Building Bazley's bound for ¹A₁, ³E and ³A₁ in two electrons on charges 1, 1, 1 and 1/2 (regular tetrahedron, R = 2 bohr)

Two electrons move in the continuum around fixed point charges: X(1), X(2), X(3) and X(4) form a regular tetrahedron of edge R, where R = 2. In atomic units Ĥ = h₁ + h₂ + 1/r₁₂, with h = −∇²/2 − 1/r_X(1) − 1/r_X(2) − 1/r_X(3) − (1/2)/r_X(4). Energies omit the Coulomb energy among the centres, 3·(1/2)/2 + 3·1/2 = 2.25. The point group is C3v, with X(1) at (0.58, 1.00, −0.23), X(2) at (0.58, −1.00, −0.23), X(3) at (−1.15, 0, −0.23) and X(4) at (0, 0, 1.40). In each of the sectors ¹A₁ (totally symmetric), ³E (transforming like x) and ³A₁, the levels are E₀ ≤ E₁ ≤ …, with each multiplet counted once. Which configurations carry the lower bound on E₀?

Bounds are rounded outwards (lower ones down, upper ones up). Gaps and percentages come from the printed numbers.

The states of h below −0.309 are counted by the eigenvalues above 1 of its Birman–Schwinger kernel. Expanding that in 1540 Sturmians, with a bound on the rest, shows that eigenvalue number 30 is at most 0.943, so there are only 29: 10×a₁ + 9×e + a₂. Gaussian orbitals |i⟩ approximate those, and 2×a₁ + 2×e more, marked °, allow for correlation. Bounds on their residuals prove h ≥ Σ eᵢ|i⟩⟨i| − 0.309(1 − P), where P projects on all 35. These are the main ones used below, with their radius about the centre of charge, their mean inverse distance from each kind of centre (which shows where they sit) and their e:

orbital | √⟨r²⟩ | ⟨1/r_X(1)⟩ | ⟨1/r_X(4)⟩ | e
1a₁ | 1.41 | 0.79 | 0.61 | −2.0054
1e | 1.91 | 0.71 | 0.47 | −1.3447
2a₁ | 2.18 | 0.49 | 0.76 | −1.1425
3a₁ | 3.35 | 0.38 | 0.35 | −0.8279
2e | 3.2 | 0.40 | 0.35 | −0.7025
4a₁ | 3.3 | 0.37 | 0.42 | −0.6710
3e | 3.5 | 0.34 | 0.36 | −0.6468
4e | 4.4 | 0.31 | 0.26 | −0.5961
5a₁ | 4.8 | 0.27 | 0.33 | −0.5530
6a₁ | 6.2 | 0.22 | 0.21 | −0.4463
11a₁° | 4.0 | 0.50 | 0.46 | −0.2083
10e° | 3.9 | 0.60 | 0.39 | −0.1335

Without repulsion a configuration has its bare energy, the sum of its e. A state with an electron outside P is only known to lie above −2.0054 − 0.309 = −2.3144, a ceiling on every bound from these orbitals. Bazley's projection restores part of the repulsion: by Cauchy–Schwarz, 1/r₁₂ is at least the operator that is (Q r₁₂ Q)⁻¹ on a set Q of configurations and 0 elsewhere, so that replacement lowers every level. A bound is set either by an eigenvalue of the matrix inside Q or by something left outside. Q starts from the lowest configuration. Each later step adds the lowest one outside if that holds the bound down, and otherwise the one that gains most at that step. The first few give a certificate: with their bare energies D on a diagonal and a rounded matrix M ≥ Q r₁₂ Q, completing squares in D + M⁻¹ − x leaves as many negative ones as there are eigenvalues below x. That is done with the exact M⁻¹ and shown rounded, without terms under 0.0005, and rounding M and x can leave it a little below the table's row for the same configurations. The conclusions use each table's last row, and not these short certificates.

¹A₁ has 12·13/2 (a₁⊗a₁) + 11·12/2 (e⊗e) + 1·2/2 (a₂⊗a₂) = 145 configurations. From above, 128 correlated Gaussians give −3.3820, which leaves 0.6288 to recover from bare (1a₁)².

added to Q | its bare energy | bound set by | E₀ ≥ | recovered
(1a₁)² | −2.0054 − 2.0054 = −4.0108 | Q's matrix | −3.4646 | 86.9%
(1e)² | −1.3447 − 1.3447 = −2.6894 | Q's matrix | −3.4465 | 89.7%
1a₁ 3a₁ | −2.0054 − 0.8279 = −2.8333 | Q's matrix | −3.4348 | 91.6%
1a₁ 11a₁° | −2.0054 − 0.2083 = −2.2137 | Q's matrix | −3.4295 | 92.4%
1a₁ 6a₁ | −2.0054 − 0.4463 = −2.4517 | Q's matrix | −3.4231 | 93.5%
(2a₁)² | −1.1425 − 1.1425 = −2.2850 | Q's matrix | −3.4200 | 94.0%
1e 4e | −1.3447 − 0.5961 = −1.9408 | Q's matrix | −3.4179 | 94.3%
all 145 |  | Q's matrix | −3.4079 | 95.9%

For the first three, with x = −3.436:

rows of M | rows of M⁻¹, to four decimals | diagonal of D + M⁻¹ − x
1.832  −0.462  −0.468 | 0.5913  0.1073  0.0720 | 0.0165
−0.462  2.318  0.339 | 0.1073  0.4574  −0.0314 | 1.2040
−0.468  0.339  3.338 | 0.0720  −0.0314  0.3129 | 0.9156

The quadratic form is about 1.204(v₂ + 0.089v₁ − 0.026v₃)² + 0.915(v₃ + 0.082v₁)² + 0.0008v₁². Outside Q nothing is below 1a₁ 2a₁ at −3.1479, so E₀ ≥ −3.436, against the table's −3.4348.

³E has 12·11 (a₁⊗e) + 11·10/2 (e⊗e) + 11·1 (e⊗a₂) = 198 configurations. From above, 128 correlated Gaussians give −2.9148, which leaves 0.4353 to recover from bare 1a₁ 1e.

added to Q | its bare energy | bound set by | E₀ ≥ | recovered
1a₁ 1e | −2.0054 − 1.3447 = −3.3501 | Q's matrix | −2.9519 | 91.5%
1e 3a₁ | −1.3447 − 0.8279 = −2.1726 | Q's matrix | −2.9453 | 93.0%
1a₁ 4e | −2.0054 − 0.5961 = −2.6015 | Q's matrix | −2.9425 | 93.6%
1e 2e | −1.3447 − 0.7025 = −2.0472 | Q's matrix | −2.9402 | 94.2%
1e 11a₁° | −1.3447 − 0.2083 = −1.5530 | Q's matrix | −2.9380 | 94.7%
1e 6a₁ | −1.3447 − 0.4463 = −1.7910 | Q's matrix | −2.9352 | 95.3%
1e 10e° | −1.3447 − 0.1335 = −1.4782 | Q's matrix | −2.9344 | 95.5%
all 198 |  | Q's matrix | −2.9265 | 97.3%

For the first three, with x = −2.945:

rows of M | rows of M⁻¹, to four decimals | diagonal of D + M⁻¹ − x
2.52  −0.45  −0.38 | 0.4102  0.0471  0.0329 | 0.0051
−0.45  3.71  0.30 | 0.0471  0.2765  −0.0151 | 1.0489
−0.38  0.30  4.31 | 0.0329  −0.0151  0.2360 | 0.5795

The quadratic form is about 1.049(v₂ + 0.045v₁ − 0.014v₃)² + 0.579(v₃ + 0.058v₁)² + 0.0010v₁². Outside Q nothing is below 1a₁ 2e at −2.7079, so E₀ ≥ −2.945, against the table's −2.9425.

³A₁ has 12·11/2 (a₁⊗a₁) + 11·10/2 (e⊗e) = 121 configurations. From above, 128 correlated Gaussians give −2.7358, which leaves 0.4121 to recover from bare 1a₁ 2a₁.

added to Q | its bare energy | bound set by | E₀ ≥ | recovered
1a₁ 2a₁ | −2.0054 − 1.1425 = −3.1479 | 1a₁ 3a₁ | −2.8333 | 76.3%
1a₁ 3a₁ | −2.0054 − 0.8279 = −2.8333 | Q's matrix | −2.7695 | 91.8%
2a₁ 3a₁ | −1.1425 − 0.8279 = −1.9704 | Q's matrix | −2.7637 | 93.2%
1a₁ 5a₁ | −2.0054 − 0.5530 = −2.5584 | Q's matrix | −2.7601 | 94.1%
1e 3e | −1.3447 − 0.6468 = −1.9915 | Q's matrix | −2.7574 | 94.8%
2a₁ 11a₁° | −1.1425 − 0.2083 = −1.3508 | Q's matrix | −2.7559 | 95.1%
2a₁ 6a₁ | −1.1425 − 0.4463 = −1.5888 | Q's matrix | −2.7540 | 95.6%
all 121 |  | Q's matrix | −2.7467 | 97.4%

For the first three, with x = −2.766:

rows of M | rows of M⁻¹, to four decimals | diagonal of D + M⁻¹ − x
2.65  −0.04  −0.46 | 0.3852  0.0050  0.0447 | 0.0033
−0.04  3.44  −0.04 | 0.0050  0.2908  0.0035 | 0.2235
−0.46  −0.04  3.97 | 0.0447  0.0035  0.2571 | 1.0527

The quadratic form is about 1.053(v₃ + 0.042v₁ + 0.003v₂)² + 0.223(v₂ + 0.022v₁)² + 0.0013v₁². Outside Q nothing is below 1a₁ 4a₁ at −2.6764, so E₀ ≥ −2.766, against the table's −2.7637.

Taking out of the full Q every configuration with an orbital of one symmetry lowers the bounds by:

orbitals | ¹A₁ | ³E | ³A₁
a₁ | 0.6029 (to bare (1a₁)²) | 0.4236 (to bare 1a₁ 1e) | 0.4012 (to bare 1a₁ 2a₁)
e | 0.0217 | 0.4236 (to bare 1a₁ 1e) | 0.0057
a₂ | under 0.0001 | under 0.0001 | unused

The full bounds took 40 s. In the vector that attains each (uncertified), the slack comes from the projected repulsion and from replacing h by e. Those two parts reach from the unrounded bound up to that vector's own true energy, and so need not add up to the gap to the Gaussians' upper bound. That gap is also given relative to the ionization energy (the ion's ground energy, from a separate trial function, less this level's upper bound: −2.005 + 3.382 = 1.377 for ¹A₁, −2.005 + 2.914 = 0.909 for ³E, −2.005 + 2.735 = 0.730 for ³A₁).

sector | leading weights | true − projected repulsion | ⟨h₁ + h₂⟩ − bare | gap
¹A₁ | (1a₁)² 0.971, 1a₁ 3a₁ 0.012, (1e)² 0.011 | 0.5977 − 0.5642 = 0.0335 | 0.0020 | 0.0259 (1.9%)
³E | 1a₁ 1e 0.987, 1a₁ 4e 0.0046, 1e 3a₁ 0.0031 | 0.4236 − 0.4106 = 0.0130 | 0.0017 | 0.0117 (1.3%)
³A₁ | 1a₁ 2a₁ 0.980, 1a₁ 5a₁ 0.012, 2a₁ 3a₁ 0.0024 | 0.3992 − 0.3860 = 0.0132 | 0.0013 | 0.0109 (1.5%)